Free energy of the spin-½ Heisenberg antiferromagnet in a field on the dual bow-tie lattice at T = 4

The infinite dual bow-tie lattice has sites A, B and C in each cell (x,y). The bonds are A–B, A–B(1,0), A–C(0,−1), B–C, B–C(−1,0) and their translates, where a bare letter means cell 0. Each site has Pauli matrices σ = (X, Y, Z), and H is the sum of σᵢ·σⱼ over bonds and −4 Zᵢ over sites. Bound f = −T ln tr e^(−H/T) per site.

Bounds are rounded outwards (lower ones down, upper ones up). Gaps and their scale Δ come from the printed numbers, and Δ is rounded up.

Cover the lattice with copies of a tile of N sites. The product of their Gibbs states gives Nf ≤ −T ln tr e^(−H_tile/T) + ⟨cut bonds⟩ (Gibbs–Bogoliubov). For a lower bound, put bonds related by H's symmetries in one class, and divide each coupling in the tile by the share of its class that the tiles keep. H is then the mean of that tiling's symmetric images, and as f is concave in H, Nf is at least the scaled tile's free energy.

The tile 1 = B, 2 = C, 3 = A(0,1) has these levels, with Sᶻ = ΣZᵢ/2.
total spin 1/2: −4, 0
total spin 3/2: 2
These are without the field, which adds −8 Sᶻ.
The trace is e^(5/2) + e^(2) + e^(1) + e^(1/2) + 1 + … ≈ 25.560, and the cut bonds add 1.2051, so f ≤ −3.9196. Scaling 1–2 by 4 makes the trace e^(4.053) + e^(2.05) + e^(7/4) + e^(0.45) + e^(−1/4) + … ≈ 73.775, so f ≥ −5.7347.

The tile 1 = C(−1,0), 2 = A, 3 = B, 4 = C, 5 = B(1,0), 6 = A(−1,1), repeated by (2,0) and (0,1), has these levels.
total spin 0: −5 − √41, −4 (×2), 0, −5 + √41
total spin 1: the characteristic polynomial has the factor E⁵ + 12E⁴ + 4E³ − 256E² − 256E + 512, and the levels are −8.504, −6.383, −4 (×2), −2.243, 0, 1.024, 2, 4.106
total spin 2: 1 − √17, 0, 2 (×2), 1 + √17
total spin 3: 6
These are without the field, which adds −8 Sᶻ.
With them unrounded, the trace is e^(4.78) + e^(9/2) + e^(4.13) + e^(4) + e^(3.60) + … ≈ 621.78, and the cut bonds add 1.2105, so f ≤ −4.0866. Scaling 1–3, 2–3, 3–4, 2–5, 4–5 by 8/5 and 1–6 by 2 makes the trace e^(5.51) + e^(5.19) + e^(4.84) + e^(4.66) + e^(4.08) + … ≈ 1063.2, so f ≥ −4.6461.

These are the bounds from the most compact tiles found, with times that leave out that search.
N | bonds kept | f ≥ | f ≤ | time
3 | 2 of 5 | −5.7347 | −3.9196 | 0.03 s
6 | 6 of 10 | −4.6461 | −4.0866 | 0.04 s
9 | 10 of 15 | −4.5612 | −4.1195 | 0.1 s
12 | 15 of 20 | −4.4634 | −4.1728 | 4 s

Now order the sites by y, then x, then letter. Give each a shield, a few earlier sites, and let h be its bonds to earlier sites plus its field. By strong subadditivity, f is at least the mean over sites of ⟨h⟩ − T[S(site and shield) − S(shield)]. Each term alone is at least −T ln λmax(R), where R is e^(−h/T) traced over the site.
A has the earlier neighbour C(0,−1), and R has eigenvalues 2.722, 4.029. Its shield then grows by C(−1,0), A(−1,0), C(1,−1), C(2,−1).
B has the earlier neighbours A, C(−1,0), A(−1,0), and R has eigenvalues 2.511, 2.722 (×2), 3.776, 4.029 (×2), 5.252, 6.960. Its shield then grows by C(1,−1), C(2,−1).
C has the earlier neighbour B, and R has eigenvalues 2.722, 4.029. Its shield then grows by A, C(1,−1), C(−1,0), C(2,−1).
So −(4/3) ln(4.029 × 6.960 × 4.029) gives f ≥ −6.31. The Markov entropy decomposition instead minimizes that mean over density matrices that agree wherever their images under H's symmetries overlap, with shields grown to k sites. Its gap to the best tiling's f ≤ −4.1728 is given relative to Δ = 1.55, the most that the best lower bound lets f lie below −T ln 2.
k | unknown averages | f ≥ | gap/Δ | time
1 | 36 | −4.4692 | 19% | 0.2 s
2 | 42 | −4.3796 | 13% | 0.2 s
3 | 84 | −4.3317 | 10% | 0.2 s
4 | 306 | −4.3222 | 9.6% | 0.7 s
5 | 1277 | −4.3220 | 9.6% | 8 s

These are some uncertified averages in the density matrices that attain those bounds, with a dash where none of them holds the sites.
average | k = 1 | k = 2 | k = 5
⟨XX⟩ on A, B | −0.312 | −0.263 | −0.226
⟨ZZ⟩ on A, B | −0.077 | −0.046 | −0.021
⟨XX⟩ on A, C(0,−1) | −0.220 | −0.218 | −0.210
⟨ZZ⟩ on A, C(0,−1) | 0.048 | 0.082 | 0.090
⟨Z⟩ on A | 0.457 | 0.476 | 0.486
⟨Z⟩ on B | 0.292 | 0.301 | 0.309
⟨ZZ⟩ on A, C(−1,0) | 0.344 | 0.251 | 0.258
⟨ZZ⟩ on C(0,−1), C(−1,0) | – | 0.144 | 0.233
⟨ZZ⟩ on A, A(−1,0) | 0.344 | 0.383 | 0.257

For comparison, the high-temperature series −T ln 2 − (21/2)T⁻¹ + 25T⁻² − (151/12)T⁻³ is no bound. It is set beside the bounds on f here.
T | k = 3 ≥ | tiles ≤ | series
16 | −11.656 | −11.615 | −11.652
8 | −6.529 | −6.449 | −6.492
4 | −4.332 | −4.172 | −4.032
2 | −3.625 | −3.301 | −1.959
1 | −3.585 | −3.033 | 1.224